A renormalized lower bound for a spin-½ chain with XXZ, ZXX, XYY, YYX and XX terms

Each site n ∈ ℤ has a spin ½, with Pauli matrices Xₙ, Yₙ, Zₙ, and

H = Σₙ [XₙXₙ₊₁Zₙ₊₂ + ZₙXₙ₊₁Xₙ₊₂ + 1.5 (XₙYₙ₊₁Yₙ₊₂ + YₙYₙ₊₁Xₙ₊₂) − 0.5 XₙXₙ₊₁].

Bound the ground-state energy per site, e, by consistent marginals that a matrix-product tensor compresses.

Bounds are rounded outwards (lower ones down, upper ones up). Gaps come from the printed numbers.

Take the matrix-product state with A(↑) = [[−6, 6], [−6, −5]] and A(↓) = [[10, 3], [−3, −1]]. On the entries 11, 12, 22 of a symmetric M, its transfer map M → ΣAMAᵀ is [[136, −12, 45], [6, −25, −33], [45, 66, 26]], with leading eigenvalue 151.76. Contracting with the left and right fixed points [[0.745, 0.022], [0.022, 0.255]] and [[0.745, −0.022], [−0.022, 0.255]] (shown rounded) gives ⟨XₙXₙ₊₁Zₙ₊₂⟩ = −0.40588, ⟨ZₙXₙ₊₁Xₙ₊₂⟩ = −0.40588, ⟨XₙYₙ₊₁Yₙ₊₂⟩ = −0.44297, ⟨YₙYₙ₊₁Xₙ₊₂⟩ = −0.44297 and ⟨XₙXₙ₊₁⟩ = 0.35903, so e ≤ −2.3201. Bond dimension χ = 48 gives e ≤ −2.3997. The best product state found has −1.4327, which puts the correlation energy at about 0.9670. Gaps to −2.3997, in brackets below, are fractions of that.

Minimizing the energy over density matrices of a window whose left and right marginals agree gives e ≥ −3.628 on 3 sites (127%), −2.767 on 4 (38%), −2.457 on 5 (5.9%), −2.441 on 6 (4.3%) and −2.433 on 7 (3.4%), the last in 2 s.

Beyond six sites, keep only ω = (1⊗W⊗1)ρ(1⊗W⊗1)ᵀ, of side 4χ², where W sends the inner spins to the product of their matrices: ↑↑ → [[0, −66], [66, −11]], ↑↓ → [[−78, −24], [−45, −13]], ↓↑ → [[−78, 45], [24, −13]], ↓↓ → [[91, 27], [−27, −8]], and so on. If R and L multiply in one more spin's matrix on the right and on the left, the next length's ω′ ⪰ 0 has tr_right ω′ = (1⊗R)ω(1⊗R)ᵀ and tr_left ω′ = (L⊗1)ω(L⊗1)ᵀ. The true state meets all these conditions whatever the tensor, so each entry below is a lower bound on e. A column ends when it stalls, closes the gap or grows costly.

sites | side of ρ | the tensor above | a χ = 3 tensor with energy −2.367 | a χ = 4 tensor with energy −2.384
8 | 256 | −2.420 (2.1%), 0.2 s | −2.413 (1.4%), 0.7 s | −2.40831 (0.89%), 4 s
12 | 4096 | −2.419 (2.0%), 0.4 s | −2.411 (1.2%), 2 s | −2.4038 (0.42%), 13 s
16 | 65536 | −2.419 (2.0%), 0.6 s | −2.411 (1.2%), 3 s | −2.4034 (0.38%), 27 s
24 | 2²⁴ | not run | not run | −2.4033 (0.37%), 45 s

Compression leaves a gap of 0.0036 at best in this table, 9.3 times smaller than the 0.0333 of seven full sites. A random χ = 2 tensor gives −2.437 (3.9%) on 12 sites. Altogether −2.4033 ≤ e ≤ −2.3997. The lower bound comes from the table's entry for 24 sites and χ = 4, and the upper from the state with χ = 48, by separate certificates that are not printed.

uncertified mean | optimum on 24 sites, χ = 4 | a trial state of large χ
XₙXₙ₊₁Zₙ₊₂ | −0.4240 | −0.4260
ZₙXₙ₊₁Xₙ₊₂ | −0.4240 | −0.4260
XₙYₙ₊₁Yₙ₊₂ | −0.4544 | −0.4511
YₙYₙ₊₁Xₙ₊₂ | −0.4544 | −0.4511
XₙXₙ₊₁ | 0.3841 | 0.3891